Two electrons in a double well, in one dimension

Two electrons (ħ = m = 1) move in the continuum on the whole line, in the potential v(x) = −4 exp(−(x + 1.5)²) − 4.5 exp(−(x − 1.5)²). They have the softened Coulomb repulsion w(r) = 1/√(r² + 0.25). E is the lowest singlet, and E′ the lowest triplet.

Bounds, including those on v and orbital energies, are rounded outwards (lower ones down, upper ones up). Tabulated gaps come from the printed numbers.

Cutting the line at ±5 with Neumann conditions can only lower E, and v ≥ −0.001 outside. With one or two electrons out there, their repulsion dropped and the rest bounded as below, the energy is at least −3.199 − 0.001 = −3.200 or −2 × 0.001 = −0.002. So a lower bound for |x| < 5 holds on the whole line, up to −3.200.

Inside the cuts, orbitals 1 to 4 have energies of at least −3.199, −2.784, −1.157, −0.690. Dropping w gives E ≥ −2 × 3.199 = −6.398.

A preliminary trial state gives E ≤ −5.63. Bazley's inequality w ≥ P[P(w + c)⁻¹P]⁻¹P − c holds for any projection P and shift c > 0. If P keeps the orbital products with energy under the cutoff −5.63 + c, all others stay at or above −5.63, and a finite matrix gives the bound. For the orbitals (1,1) alone, ⟨w⟩ ≈ 1.429 would become 1/0.7638 − 0.05 ≈ 1.259 at c = 0.05. The cutoff −5.58 keeps (1,1) and (1,2), where 1/(w + 0.05) ≈ [[0.764, −0.161], [−0.161, 2.576]]. From unrounded entries and orbital energies, H becomes [[−5.120, 0.083], [0.083, −5.639]], which gives −5.652. The final trial state's main configurations in the first eight orbitals have these uncertified weights.
orbitals | energy | in that matrix's lowest state | in the final trial state
(1,2) | −3.199 − 2.784 = −5.983 | 0.9763 | 0.9696
(1,1) | −2 × 3.199 = −6.398 | 0.0237 | 0.0236
(2,2) | −2 × 2.784 = −5.568 | left out | 0.0044
(1,3) | −3.199 − 1.157 = −4.356 | left out | 0.0011
(2,3) | −2.784 − 1.157 = −3.941 | left out | 0.0008
(1,4) | −3.199 − 0.690 = −3.889 | left out | 0.0003
all others | – | under 0.0005 | 0.0002

Rayleigh–Ritz with walls at ±5 gives upper bounds, and gaps are relative to w's effect, 0.760.
c | cutoff | Neumann states | lower | upper | gap | time
0.05 | −5.58 | 2 | −5.652 | −5.626 | 3.4% | 80 ms
2 | −3.63 | 6 | −5.63786 | −5.63724 | 0.082% | 80 ms
5 | −0.63 | 23 | −5.637684 | −5.637650 | 0.0045% | 70 ms
10 | 4.37 | 68 | −5.637678 | −5.637663 | 0.0020% | 0.10 s
So −5.637678 ≤ E ≤ −5.637663. Even without w, the enclosures of the orbital energies would leave a gap of 4.7×10⁻⁶. Removing one electron leaves one electron in [−3.19842, −3.19841], costing 2.439243 to 2.439268.

The same method encloses the other state.
state | bound without w (inside the cuts) | main orbitals and weight | lower | upper | minus E
lowest triplet | −5.983 | (1,2), over 99% | −5.634806 | −5.634792 | [0.002857, 0.002886]

Other repulsions give:
w | E | E′ − E
0.1/√(r² + 0.25) | [−6.25471, −6.25469] | [0.30772, 0.30776]
0.25/√(r² + 0.25) | [−6.04632, −6.04630] | [0.15185, 0.15189]
0.5/√(r² + 0.25) | [−5.82015, −5.82013] | [0.01276, 0.01280]
1.5/√(r² + 0.25) | [−5.46561, −5.46559] | [0.00141, 0.00145]